SiH₃ torsion in (fluoromethyl)silane: the A–E splitting

The SiH₃ group of (fluoromethyl)silane (SMILES FC[SiH3]) turns about its Si–C bond. In cm⁻¹, on 2π-periodic functions,

H = −3.91 d²/dφ² + V, V = 728(1 − cos 3φ)/2 + 2(1 − cos 6φ)/2.

V was fitted to MP2/def2-TZVPP energies along a relaxed scan, and F = 3.91 comes from the reduced moment of inertia; the rounded numbers define H.

H mixes the waves exp(imφ) only within a class of m modulo 3. Let E_A and E_E be the lowest levels for m ≡ 0 and m ≡ 1, and bound δ = E_E − E_A. All claims are about this model, not about experiment.

Bounds, including derived ones, are rounded outwards (lower ones down, upper ones up). Widths, ratios and the difference of two Ritz values come from the printed numbers.

With c = cos 3φ, V = 366 − 364c − 2c² ≥ 0. The positive function exp(bc) has local energy Hψ/ψ = V + 35.19(bc − b²(1 − c²)). At b = 2.16 that is 201.8175 − 287.9896c + 162.1825c², least at c = 0.888, so by Barta's inequality both levels are at least 73.97.

In plane waves the diagonal is 3.91m² + 365, and m is coupled to m ± 3 by −182 and to m ± 6 by −0.5. For E_E keep the 5 waves m = −5, −2, 1, 4, 7, whose diagonal entries are 462.75, 380.64, 368.91, 427.56, 556.59. The lowest eigenvector of this block is about (0.271, 0.560, 0.635, 0.427, 0.166), and gives E_E ≤ 85.7.

Since V ≥ 0 and E_E ≤ 85.7, on the omitted waves H − E_E is at least the diagonal matrix 3.91m² − 85.7, which is 164.54 at m = −8, 305.3 at m = 10, 387.41 at m = −11 and 575.09 at m = 13, and larger beyond. Eliminating them (a Schur complement) therefore takes at most Σₘ H_am H_mb/(3.91m² − 85.7) from the block, as a matrix in a and b. The corners lose 182²/164.54 + 0.5²/387.41 = 201.31 at m = −5 and 182²/305.3 + 0.5²/575.09 = 108.50 at m = 7; the off-diagonal entries beside them lose 0.553 and 0.298, and the diagonal loses 0.00152 at m = −2 and 0.000819 at m = 4. With 53.6 subtracted from its diagonal, the lowered block has the positive pivots 207.8, 166.7, 115.6, 85.78, 3.7. So E_E ≥ 53.6.

Keeping more waves of least |m| in each class gives (fewer than 3 do not bound δ, and are left out):

waves | E_A | E_E | δ | width/final δ | time
3 | [−1660, 125] | ≤ 127.4 | no bound | – | 6 ms
5 | [65.7, 84.5] | [53.6, 85.7] | [−31, 20] | 2700000 | 20 ms
7 | [77.75, 78.61] | [77.4, 78.9] | [−1.3, 1.2] | 130000 | 30 ms
9 | [78.125, 78.152] | [78.117, 78.166] | [−0.035, 0.041] | 4000 | 60 ms
11 | [78.13390, 78.13437] | [78.13378, 78.13478] | [−0.0006, 0.0009] | 79 | 60 ms
13 | [78.1340123, 78.1340173] | [78.134029, 78.134043] | [1.1×10⁻⁵, 3.1×10⁻⁵] | 1.0 | 90 ms
15 | [78.134013187, 78.134013221] | [78.134032256, 78.134032351] | [1.903×10⁻⁵, 1.917×10⁻⁵] | 0.0073 | 100 ms
17 | [78.13401319250, 78.13401319266] | [78.13403227049, 78.13403227097] | [1.907783×10⁻⁵, 1.907847×10⁻⁵] | 3.4×10⁻⁵ | 100 ms

With 3 waves the omitted floor, 97.75 at |m| = 5, is not above the rounded upper bound 127.4, so E_E has no Schur bound. Barta's bound misses E_A by 4.2, or 220000 times δ, and the Schur bound overtakes it with 7 waves. The two levels' brackets separate with 13 waves. The difference of two Ritz values is no bound: with 11 waves it is 0.00041. For (fluoromethyl)silane the splitting is 571.93 to 571.96 kHz, 4.88×10⁻⁶ of the free rotor's value 3.91 cm⁻¹.

Changing one thing at a time:

change | waves | E_A | δ | lower end/1.907783×10⁻⁵
SiD₃ (F = 2.47) | 21 | [62.490, 62.491] | [1.555×10⁻⁷, 1.556×10⁻⁷] | 0.00815
SiT₃ (F = 1.98) | 23 | [56.089, 56.090] | [1.012×10⁻⁸, 1.013×10⁻⁸] | 0.000530
cos 6φ term dropped | 17 | [77.763, 77.764] | [1.94912×10⁻⁵, 1.94917×10⁻⁵] | 1.02
coefficient 728 lowered to 620 | 17 | [71.978, 71.979] | [6.846×10⁻⁵, 6.847×10⁻⁵] | 3.59
coefficient 728 raised to 840 | 19 | [84.053, 84.054] | [5.534×10⁻⁶, 5.535×10⁻⁶] | 0.290

Without the term in cos 6φ H is Mathieu's operator with q = 728/35.19 ≈ 20.6877. The deep-well formula 211.14·√(2/π)·q^(3/4)·exp(−4√q) gives 2.051×10⁻⁵, which is 1.05 times the certified 1.94912×10⁻⁵.

Gaps and ratios use the printed bounds unless stated. Intermediate decimals and uncertified values are each rounded from full precision. The final splitting is the row with 17 waves.